A two-electron GaAs quantum dot in a magnetic field

Two electrons move in a continuous plane with ħω₀ = 1 meV of parabolic confinement and a perpendicular field of 2 T. GaAs is modelled by one band with m* = 0.067, dielectric constant 12.4 and |g*| = 0.44, taking 1 hartree = 27211.4 meV and μ_B = 0.057884 meV/T as exact. Is the ground state a singlet or a triplet?

Bounds on ε, on energies and on the fields at which levels change order are rounded outwards (lower ones down, upper ones up). Percentages come from the printed bounds.

In meV, ½ħω_c = 0.057884 × 2/0.067 = 1.72788, ħω = √(1² + 1.72788²) = 1.99639, and the effective hartree is 27211.4 × 0.067/12.4² = 11.8572. So the relative motion is p² + r²/4 + λ/r with λ = √(11.8572/1.99639) = 2.43707. If λ/r raises its lowest level of angular momentum m by ε, the energy is 1.99639(2 + m + ε) − 1.72788m, less 0.44 × 0.057884 × 2 = 0.050938 for the triplets of odd m. Only m ≥ 0 can win.

In the free state, Bazley gives ε ≥ min(λ/⟨r⟩, 2), and first order ε ≤ λ⟨r⟩/(2m + 1). The tangent 1/r ≥ 3/2a − r²/2a³ leaves an oscillator.
m | ⟨r⟩ | Bazley | a | tangent | first order
0 | √(π/2) | 1.944 | 1.9 | 1.9240 + 1(√0.2894 − 1), so 1.461 | 3.055
1 | (3/2)√(π/2) | 1.296 | 2.3 | 1.5894 + 2(√0.5994 − 1), so 1.137 | 1.528
2 | (15/8)√(π/2) | 1.037 | 2.6 | 1.4060 + 3(√0.7227 − 1), so 0.956 | 1.146
3 | (35/16)√(π/2) | 0.888 | 3 | 1.2185 + 4(√0.8195 − 1), so 0.839 | 0.955
4 | (315/128)√(π/2) | 0.790 | 3.3 | 1.1078 + 5(√0.8644 − 1), so 0.756 | 0.836

Now let f be that state times n powers of r. Rayleigh–Ritz gives upper bounds, and the inner projection λ/r ≥ λ|g⟩⟨g|r|g⟩⁻¹⟨g|, on the functions g = (free Hamiltonian − energy)f, gives lower ones.
m | at λ = 0 | simple bounds | n = 8
0 | 3.993 | [7.873, 10.092] | [7.97067, 7.97068]
1 | 4.210 | [6.797, 7.261] | [6.93916, 6.93917]
2 | 4.530 | [6.600, 6.818] | [6.69662, 6.69663]
3 | 4.747 | [6.520, 6.654] | [6.59123, 6.59124]
4 | 5.067 | [6.643, 6.736] | [6.69679, 6.69680]
The tangent at a = 3.6 puts m = 5 above 6.668 even with the Zeeman term, and rises by about 0.16 for each further m. So the ground state is the m = 3 triplet, with the m = 2 singlet 0.10538 to 0.10540 meV higher. Of the listed m, the simple bounds would leave m = 2, 3 and 4 open.

The first five m have these energies at other fields, where a higher m may lie lower.
B (T) | ħω | λ | m = 0 | m = 1 | m = 2 | m = 3 | m = 4
0 | √(1 + 0²) = 1.000 | 3.443 | [4.559, 4.560] | [4.859, 4.860] | [5.503, 5.504] | [6.288, 6.289] | [7.143, 7.144]
0.5 | √(1 + 0.43197²) = 1.0893 | 3.299 | [4.882, 4.883] | [4.774, 4.775] | [5.066, 5.067] | [5.485, 5.486] | [6.002, 6.003]
1 | √(1 + 0.86394²) = 1.3215 | 2.995 | [5.703, 5.704] | [5.248, 5.249] | [5.301, 5.302] | [5.479, 5.480] | [5.792, 5.793]
3 | √(1 + 2.592²) = 2.778 | 2.066 | [10.453, 10.454] | [8.933, 8.934] | [8.504, 8.505] | [8.223, 8.224] | [8.230, 8.231]
4 | √(1 + 3.456²) = 3.598 | 1.815 | [12.948, 12.949] | [10.992, 10.993] | [10.425, 10.426] | [10.013, 10.014] | [9.962, 9.963]
6 | √(1 + 5.1836²) = 5.2792 | 1.499 | [17.846, 17.847] | [15.115, 15.116] | [14.343, 14.344] | [13.727, 13.728] | [13.614, 13.615]

These selected pairs of levels provably change order:
m | n | between (T) | width/upper end | time
0 and 1 | 2 | 0.23 and 0.97 | 76% | 0.31 s
0 and 1 | 3 | 0.3581 and 0.3600 | 0.53% | 0.27 s
0 and 1 | 4 | 0.35887 and 0.35889 | 0.0056% | 0.24 s
1 and 3 | 8 | 1.33083 and 1.33084 | 0.00075% | 0.26 s
1 and 2 | 8 | 1.14076 and 1.14077 | 0.00088% | 0.23 s